Four protons and five neutrons in the 0h11/2 shell with an attraction in J = 10 pairs alone: bounds on the lowest I = 1/2, T = 1/2 level

Four protons and five neutrons occupy one j = 11/2 orbit, a finite basis of 24 states. In MeV,
H = −n₁₀,
where n_J counts the pairs of angular momentum J = 0, …, 11 (isospin 1 for even J, 0 for odd). The lowest level thus has as many J = 10 pairs as its quantum numbers permit. Bound E, the lowest of the 100 levels with total spin I = 1/2 and isospin T = 1/2.

Bounds are rounded outwards (lower ones down, upper ones up), and the certificate's collected terms down. Gaps and percentages come from the printed numbers.

⟨H⟩ depends only on the mean n_J ≥ 0, so minimizing it under any conditions that every state obeys bounds E from below. There are 9·8/2 = 36 pairs, so E ≥ 36·(−1) = −36. Written as a sum over pairs, T² fixes Y = n₀ + n₂ + n₄ + n₆ + n₈ + n₁₀ at T(T + 1)/2 + 3·9·7/8 = 24. Likewise I² fixes X = 2 n₁ + 6 n₂ + 12 n₃ + 20 n₄ + 30 n₅ + 42 n₆ + 56 n₇ + 72 n₈ + 90 n₉ + 110 n₁₀ + 132 n₁₁ at I(I + 1) + 9·7·j(j + 1) = 3/4 + 9009/4 = 2253. These sum rules give −20.27, at n₀ ≈ 3.74, n₁ = 12 and n₁₀ ≈ 20.26.

The square of the rank-k multipole operator (k = 2, …, 11) can't be negative. Recoupled into pairs, it is G_k = 9 + 2 Σ R_k(J) n_J ≥ 0, with R_k(J) = −12(−1)^J{11/2 11/2 J; 11/2 11/2 k} (a 6j symbol). The isovector one (k ≥ 1) is G′_k = 27 + 2 (Σ_(J even) − 3 Σ_(J odd)) R_k(J) n_J ≥ 0. The SO(5) quasi-spin Casimir gives n₀ = [(9 − v)(21 − v)/4 + t(t + 1) − 3/4]/12 at seniority v and reduced isospin t. State counting allows (v, t) = (3, 1/2), (5, 5/2), (5, 3/2), (5, 1/2) and (7, 3/2), with n₀ = 9/4, 2, 19/12, 4/3 and 5/6, and two more, down to 0, so n₀ ≤ 9/4.

Of these 22 inequalities the minimum violates eight. Each step imposes the violated one that raises the bound most. Only the closest runners-up are named, and bounds come from the unrounded minima.
1. G₃ = 9 − (6006 n₀ + 4998 n₁ + 3198 n₂ + 1006 n₃ − 1058 n₄ − 2450 n₅ − 2730 n₆ − 1722 n₇ + 294 n₈ + 2358 n₉ + 2574 n₁₀ − 2178 n₁₁)/3003 is −35.8 there. Imposing G₃ ≥ 0 gives E ≥ −16.89, at n₃ ≈ 5.93, n₄ ≈ 7.11, n₅ ≈ 6.07 and n₁₀ ≈ 16.89. In its place, G′₁₁ (which was −41) would give −18.30, G′₂ (which was −34) would give −19.00 and G₅ (which was −26) would give −19.20.
2. G₄ = 9 + (6006 n₀ + 4326 n₁ + 1614 n₂ − 1058 n₃ − 2593 n₄ − 2345 n₅ − 525 n₆ + 1659 n₇ + 2373 n₈ + 333 n₉ − 2871 n₁₀ + 1089 n₁₁)/3003 is −20.1 there. Imposing G₄ ≥ 0 gives E ≥ −14.54, at n₁ ≈ 5.80, n₅ ≈ 3.92, n₆ ≈ 9.47, n₇ ≈ 2.28 and n₁₀ ≈ 14.53. In its place, G′₁₀ (which was −7.2) would give −16.78.
3. G₅ = 9 − (14586 n₀ + 8466 n₁ − 102 n₂ − 5950 n₃ − 5695 n₄ − 307 n₅ + 4953 n₆ + 4269 n₇ − 2445 n₈ − 5625 n₉ + 4851 n₁₀ − 1089 n₁₁)/7293 is −15.0 there. Imposing G₅ ≥ 0 gives E ≥ −13.24, at n₂ ≈ 4.54, n₃ ≈ 1.64, n₄ ≈ 5.35, n₇ ≈ 10.36, n₈ ≈ 0.871 and n₁₀ ≈ 13.24. In its place, G′₉ (which was −1.6) would give −14.51.
4. G₆ = 9 + (4862 n₀ + 2006 n₁ − 1258 n₂ − 2210 n₃ − 425 n₄ + 1651 n₅ + 1203 n₆ − 1209 n₇ − 1335 n₈ + 1885 n₉ − 803 n₁₀ + 121 n₁₁)/2431 is −5.78 there. Imposing G₆ ≥ 0 gives E ≥ −12.96, at n₀ ≈ 2.061, n₃ ≈ 3.135, n₄ ≈ 6.376, n₅ ≈ 0.8193, n₇ ≈ 8.046, n₈ ≈ 2.612 and n₁₀ ≈ 12.951. In its place, G′₃ (which was −3.6) would give −13.21.
Now all 22 hold. For a certificate, subtract the conditions with rounded multipliers, collect terms, and give all 36 pairs the lowest coefficient:
H ≥ H − 0.2165 G₃ − 0.2753 G₄ − 0.1838 G₅ − 0.06199 G₆ + 0.008313 (Y − 24) + 0.004859 (X − 2253)
≥ −17.7852 + 0.1343 n₀ + 0.1356 n₁ + 0.1495 n₂ + 0.1342 n₃ + 0.1342 n₄ + 0.1342 n₅ + 0.1578 n₆ + 0.1342 n₇ + 0.1342 n₈ + 0.3869 n₉ + 0.1343 n₁₀ + 0.3540 n₁₁
≥ −17.7852 + 36·0.1342 ≥ −12.96.
Leaving out one group at a time, the linear program falls to −17.08 without the odd-rank G_k and to −16.78 without the even-rank G_k, and can spare seniority or the G′_k.

Trial states in this sector bound E from above. One of greatest G₂, with n_J ≈ 0.92, 0.83, 3.68, 1.54, 5.29, 1.83, 3.79, 1.04, 3.22, 1.72, 7.10, 5.03, gives E ≤ −7.10. The best I = 1/2, T = 1/2 vector in 17,939 determinants (8 s), with n_J ≈ 0.07, 1.59, 1.64, 2.38, 2.23, 3.41, 3.39, 2.96, 6.19, 1.45, 10.48, 0.21, gives E ≤ −10.47. The best vector's excess of 2.49 MeV over −12.96 comes from the certificate's terms (multiplier times value in the unrounded state), led by 0.2753·3.04 for G₄ (34%), 0.1838·3.09 for G₅ (23%), 0.2527·1.45 for n₉ (15%), 0.2165·1.44 for G₃ (13%) and 0.06199·3.85 for G₆ (10%).

For O of the form a†a†a† (T1) or a†a†a (T2), the three-body terms of O†O + OO† ≥ 0 cancel, which leaves 61 matrix conditions on the n_J, of size ≤ 12. Step 4 violates 32, above all T2 at rank 5/2 and isospin 1/2. That one implies −28 n₀ − 13 n₁ − 20 n₂ − 18 n₃ + 11 n₄ + 68 n₅ + 67 n₆ + 6 n₇ − 6 n₈ + n₉ − 24 n₁₀ + 29 n₁₁ ≥ 0, where step 4 has −267, and this cut alone gives −12.84. With all 61, a minimum (uncertified) has n_J ≈ 0.20, 1.59, 1.03, 3.11, 2.01, 3.60, 3.34, 2.84, 6.17, 0.86, 11.25, 0.00.
conditions | E ≥ | gap | time
sum rules | −20.27 | 346% | <1 ms
linear program | −12.96 | 88% | 8 ms
+ T1 | −12.87 | 85% | 40 ms
+ T2 | −11.25 | 28% | 0.1 s
Gaps to the upper bound are shares of the 2.83 MeV of binding below −7.64, the mean energy of all T = 1/2 states. So −11.25 ≤ E ≤ −10.47 MeV, with the lower bound from the T2 row, whose own certificate isn't printed.

For 9 nucleons and I = 1/2, each isospin has its own value of Y, and so its own two lower bounds and upper bound:
T | levels | linear program | + T1, T2 | E ≤
1/2 | 100 | −12.96 | −11.25 | −10.47
3/2 | 86 | −12.97 | −11.37 | −10.28
5/2 | 33 | −12.95 | −11.57 | −9.86
7/2 | 6 | −12.86 | −11.76 | −9.91
The best trial state has T = 1/2, but these figures don't exclude T = 3/2, 5/2 or 7/2 as the lowest.